Local energies of the spin-½ XYZ chain with a field along z

Each site n ∈ ℤ has a spin Sₙ of length ½ (ħ = 1), and

H = Σₙ [SˣₙSˣₙ₊₁ + 0.5 SʸₙSʸₙ₊₁ + 0.2 SᶻₙSᶻₙ₊₁ − 0.5 Sᶻₙ].

Bound the ground-state energy per site, e, by Barta's inequality with Jastrow functions.

Bounds are rounded outwards (lower ones down, upper ones and ⟨H⟩ up). Gaps come from the printed bounds.

Turning S₁, S₃, … by π about z leaves no positive off-diagonal element. The ground state is then nonnegative, so for any ψ > 0, e is an average of the local energy Hψ/ψ per site over configurations, and at least its minimum.

For ψ = 1 the local energy is −0.325 on the repeated pattern ↑, 0.175 on ↓, −0.425 on ↑↓, −47/120 on ↑↑↓ and −0.375 on ↑↑↑↓, and a search of all patterns finds nothing lower than −0.425.

For ψ = Πₙ u^(Sᶻₙ) v^(2 SᶻₙSᶻₙ₊₁), lowering Sᶻₙ and lowering Sᶻₙ₊₁ multiplies ψ by u⁻² v^(−2Sᶻₙ₋₁ − 2Sᶻₙ₊₂); lowering Sᶻₙ and raising Sᶻₙ₊₁, by v^(−2Sᶻₙ₋₁ + 2Sᶻₙ₊₂) (with the values before the move).

pattern | local energy | at u = 5/3, v = 4/5
↑ | −0.2 − 0.125u⁻²v⁻² | −0.2703
↓ | 0.3 − 0.125u²v⁻² | −0.2425
↑↓ | −0.05 − 0.375v² | −0.2900
↑↑↓ | −0.35 − (1/24)u⁻²v² | −0.3596
↑↑↑↓ | −0.3125 − 0.0625u⁻² | −0.3350
↑↑↓↓ | −0.03125(u⁻²v² + u²v²) − 0.1875v⁻² | −0.3557

Each piece of the local energy depends on at most four consecutive spins, so a configuration is a path through overlapping words, and the lowest is a cycle. The table shows a few, including the lowest from a search of them all, the pattern ↑↑↓, so e ≥ −0.3596.

For ψ = Πₙ u^(Sᶻₙ) v^(2 SᶻₙSᶻₙ₊₁) w^(2 SᶻₙSᶻₙ₊₂), lowering Sᶻₙ and lowering Sᶻₙ₊₁ multiplies ψ by u⁻² v^(−2Sᶻₙ₋₁ − 2Sᶻₙ₊₂) w^(−2Sᶻₙ₋₂ − 2Sᶻₙ₋₁ − 2Sᶻₙ₊₂ − 2Sᶻₙ₊₃); lowering Sᶻₙ and raising Sᶻₙ₊₁, by v^(−2Sᶻₙ₋₁ + 2Sᶻₙ₊₂) w^(−2Sᶻₙ₋₂ + 2Sᶻₙ₋₁ − 2Sᶻₙ₊₂ + 2Sᶻₙ₊₃).

pattern | local energy | at u = 8/5, v = 7/9, w = 21/22
↑ | −0.2 − 0.125u⁻²v⁻²w⁻⁴ | −0.2972
↓ | 0.3 − 0.125u²v⁻²w⁻⁴ | −0.3372
↑↓ | −0.05 − 0.375v²w⁻⁴ | −0.3232
↑↑↓ | −0.1 − (1/24)u⁻²v² − 0.25w² | −0.33764
↑↑↑↓ | −0.3125 − 0.0625u⁻² | −0.3369
↑↑↑↓↑↓ | −0.1 − (1/24)u⁻² − 0.125(w⁻² + v²w⁻²) | −0.3365

With words of six spins, the search finds no cycle below the pattern ↑↑↓, so e ≥ −0.3377.

A matrix-product state of bond dimension 32 gives e ≤ −0.3193. Each row below optimizes one factor for every product of z components of its type. The factors printed above were simplified, so a row of the same type can do better. A gap is the distance to −0.3193 as a fraction of |e| ≈ 0.3193.

products | factors | e ≥ | gap | some lowest patterns | ⟨H⟩ in ψ | time
one site | 1 | −0.425 | 33% | ↑↓ | −0.24999 | 0.01 s
pairs, distance ≤ 1 | 2 | −0.358 | 12% | ↓, ↑↑↓, ↑↑↓↓ | −0.3131 | 0.02 s
pairs, distance ≤ 2 | 3 | −0.3371 | 5.6% | ↓, ↑↑↓, ↑↑↑↓ | −0.3157 | 0.01 s
pairs, distance ≤ 3 | 4 | −0.336 | 5.2% | ↓, ↑↑↓, ↑↑↑↓ | −0.3150 | 0.04 s
pairs, distance ≤ 4 | 5 | −0.334 | 4.6% | ↓, ↑↑↑↑↓, ↑↑↑↓↓ | −0.3149 | 0.03 s
pairs, distance ≤ 5 | 6 | −0.333 | 4.3% | ↑↑↓, ↑↑↑↓↓, ↑↑↓↑↓ | −0.3149 | 0.06 s
pairs, distance ≤ 6 | 7 | −0.333 | 4.3% | ↑↑↓, ↑↑↑↓↓, ↑↑↓↑↓ | not computed | 0.2 s
degree ≤ 4, distance ≤ 4 | 15 | −0.3256 | 2.0% | ↑↑↓, ↑↑↓↓↓, ↑↑↑↓↑↓ | −0.31892 | 0.1 s
degree ≤ 4, distance ≤ 5 | 26 | −0.3231 | 1.2% | ↑, ↑↑↓, ↑↓↓ | −0.31897 | 0.6 s

So local energies and that state give −0.3231 ≤ e ≤ −0.3193. The lower bound comes from the optimized factors of the row “degree ≤ 4, distance ≤ 5”, by a separate certificate that is not printed. For comparison, locally translation-invariant density matrices on seven spins give e ≥ −0.3216 (0.6 s), a gap of 0.0023, which is 1.7 times narrower than the 0.0038 of local energies. Altogether, with those density matrices, −0.3216 ≤ e ≤ −0.3193.